Casimir bounds for a Heisenberg magnet on a tree of nine sites

Site i has spin sᵢ and spin vector Sᵢ (ħ = 1). Enclose the lowest eigenvalue E₀ of
  (a) H = 2S₁·S₂ − S₂·S₃ − S₃·S₄ + 2S₃·S₅ + S₄·S₆ − S₅·S₇ − S₅·S₈ + 2S₆·S₉, with all spins 1/2
  (b) H = S₁·S₂ + 3S₂·S₃ + S₃·S₄ + 3S₃·S₅ + 3S₄·S₆ + 2S₅·S₇ + 2S₅·S₈ + S₆·S₉, with spin 5/2 on sites 1, 2, 6 and 9; 1/2 on sites 3, 4, 5, 7 and 8
  (c) H = 2S₁·S₂ + 2S₂·S₃ + S₃·S₄ + 2S₃·S₅ + S₄·S₆ + 2S₅·S₇ + 2S₅·S₈ + 2S₆·S₉, with spin 1 on sites 1, 3, 4 and 5; 3/2 on sites 2, 6, 7 and 8; 2 on site 9

Bounds are rounded outwards (lower ones down, upper ones up). Percentages come from the rounded numbers as printed.

(a) Giving each term its own lowest eigenvalue, E₀ ≥ −25/4. Larger blocks can do better, and the addition of angular momenta solves some of them.

If the spins of two groups of sites add up to p ≥ q, the scalar product of their spin vectors is at least −q(p + 1). Allowing stars (a site with some of its neighbours), write H as the sum of the left sides in
  −S₂·S₃ ≥ −1/4
  −S₃·S₄ ≥ −1/4
  −S₅·S₇ ≥ −1/4
  −S₅·S₈ ≥ −1/4
  2S₁·S₂ ≥ −2·(1/2)·(3/2) = −3/2
  2S₃·S₅ ≥ −3/2
  S₆·S₉ ≥ −(1/2)·(3/2) = −3/4
  S₆·(S₄ + S₉) ≥ −(1/2)·2 = −1
The shared terms add up: 1 + 1 = 2 for S₆·S₉. So E₀ ≥ −23/4 = −5.75.

For an upper bound, take 2a + b + c, where a = (1,2)(3,5)(4,7)(6,9), b = (1,2)(3,7)(4,5)(6,9), c = (1,2)(3,5)(4,6)(7,9) are products of singlets (↑↓ − ↓↑)/√2, with the free spin up. Between two of them, Sᵢ·Sⱼ is −3/4 or 3/4 times the overlap if their bonds link i to j in an odd or even number of steps, and otherwise 0. So
  ⟨a|H|a⟩ = (3/4)(−2 − 2 − 2) = −9/2
  ⟨a|b⟩ = 1/2, ⟨a|H|b⟩ = (3/8)(−2 − 1 − 2 − 1 − 2) = −3
  ⟨a|c⟩ = 1/2, ⟨a|H|c⟩ = (3/8)(−2 − 2 − 1 − 2) = −21/8
  ⟨b|H|b⟩ = (3/4)(−2 − 2) = −3
  ⟨b|c⟩ = 1/4, ⟨b|H|c⟩ = (3/16)(−2 − 1 − 2 − 1 − 1 − 2) = −27/16
  ⟨c|H|c⟩ = (3/4)(−2 − 2 − 1) = −15/4
and ⟨H⟩ = [4·(−9/2) + 4·(−3) + 4·(−21/8) − 3 + 2·(−27/16) − 15/4]/[4 + 4·(1/2) + 4·(1/2) + 1 + 2·(1/4) + 1] = −135/28 ≤ −4.8214.

Hence −5.75 ≤ E₀ ≤ −4.8214, a gap of 19% of the trial energy's depth below the spectrum's mean (at 0). Numerically (uncertified) E₀ ≈ −5.0146, so the lower bound has 79% of the slack.

(b) Term by term, E₀ ≥ −34.

Allowing stars, write H as the sum of the left sides in
  S₂·S₃ ≥ −(1/2)·(7/2) = −7/4
  2S₄·S₆ ≥ −2·(1/2)·(7/2) = −7/2
  S₂·(S₁ + S₃) ≥ −(5/2)·4 = −10
  S₃·(S₂ + S₄ + S₅) ≥ −(1/2)·(9/2) = −9/4
  2S₅·(S₃ + S₇ + S₈) ≥ −2·(1/2)·(5/2) = −5/2
  S₆·(S₄ + S₉) ≥ −10
Here 1 + 1 + 1 = 3 for S₂·S₃; 2 + 1 = 3 for S₄·S₆; 1 + 2 = 3 for S₃·S₅. So E₀ ≥ −30.

For an upper bound, take the state with
  S₁ + S₃ (spin 3) and S₂ coupled to spin 1/2 up, with scalar product −10 and ⟨S₁ᶻ⟩ = 10/9, ⟨S₂ᶻ⟩ = −5/6, ⟨S₃ᶻ⟩ = 2/9
  S₄ + S₉ (spin 3) and S₆ coupled to spin 1/2 down, with scalar product −10 and ⟨S₄ᶻ⟩ = −2/9, ⟨S₆ᶻ⟩ = 5/6, ⟨S₉ᶻ⟩ = −10/9
  S₇ + S₈ (spin 1) and S₅ coupled to spin 1/2 up, with scalar product −1 and ⟨S₅ᶻ⟩ = −1/6, ⟨S₇ᶻ⟩ = ⟨S₈ᶻ⟩ = 1/3
In a group of sites at its largest spin p, Sᵢ acts as sᵢ/p times the group's spin, and an inner bond gives sᵢsⱼ. The moments follow from a rule: if spins p and q are coupled to total spin S with Sᶻ = S, the first has the mean z component [S(S+1) + p(p+1) − q(q+1)]/(2S + 2). A bond between separate factors of the state gives ⟨Sᵢᶻ⟩⟨Sⱼᶻ⟩. This gives ⟨H⟩ = −25/3 + 3·(−5/3) + (2/9)·(−2/9) + 3·(2/9)·(−1/6) + 3·(−5/3) + 2·(−1/2) + 2·(−1/2) − 25/3 = −2335/81 ≤ −28.8271.

Hence −30 ≤ E₀ ≤ −28.8271, a gap of 4.1% of the trial energy's depth below the spectrum's mean (at 0).

(c) Term by term, E₀ ≥ −75/2.

Allowing stars, write H as the sum of the left sides in
  S₁·S₂ ≥ −1·(5/2) = −5/2
  S₆·S₉ ≥ −(3/2)·3 = −9/2
  S₂·(S₁ + S₃) ≥ −9/2
  S₃·(S₂ + S₄ + S₅) ≥ −1·(9/2) = −9/2
  S₅·(S₇ + S₈) ≥ −1·4 = −4
  S₅·(S₃ + S₇ + S₈) ≥ −1·5 = −5
  S₆·(S₄ + S₉) ≥ −(3/2)·4 = −6
Here 1 + 1 = 2 for S₁·S₂, S₆·S₉, S₂·S₃, S₃·S₅, S₅·S₇, S₅·S₈. So E₀ ≥ −31.

For an upper bound, take the state with
  S₁ + S₃ (spin 2) and S₂ coupled to spin 1/2 up, with scalar product −9/2 and ⟨S₁ᶻ⟩ = ⟨S₃ᶻ⟩ = 1/2, ⟨S₂ᶻ⟩ = −1/2
  S₄ + S₉ (spin 3) and S₆ coupled to spin 3/2 down, with scalar product −6 and ⟨S₄ᶻ⟩ = −4/5, ⟨S₆ᶻ⟩ = 9/10, ⟨S₉ᶻ⟩ = −8/5
  S₇ + S₈ (spin 3) and S₅ coupled to spin 2 up, with scalar product −4 and ⟨S₅ᶻ⟩ = −2/3, ⟨S₇ᶻ⟩ = ⟨S₈ᶻ⟩ = 4/3
This gives ⟨H⟩ = 2·(−9/4) + 2·(−9/4) + (1/2)·(−4/5) + 2·(1/2)·(−2/3) − 2 + 2·(−2) + 2·(−2) + 2·(−4) = −421/15 ≤ −28.0666.

Hence −31 ≤ E₀ ≤ −28.0666, a gap of 10% of the trial energy's depth below the spectrum's mean (at 0).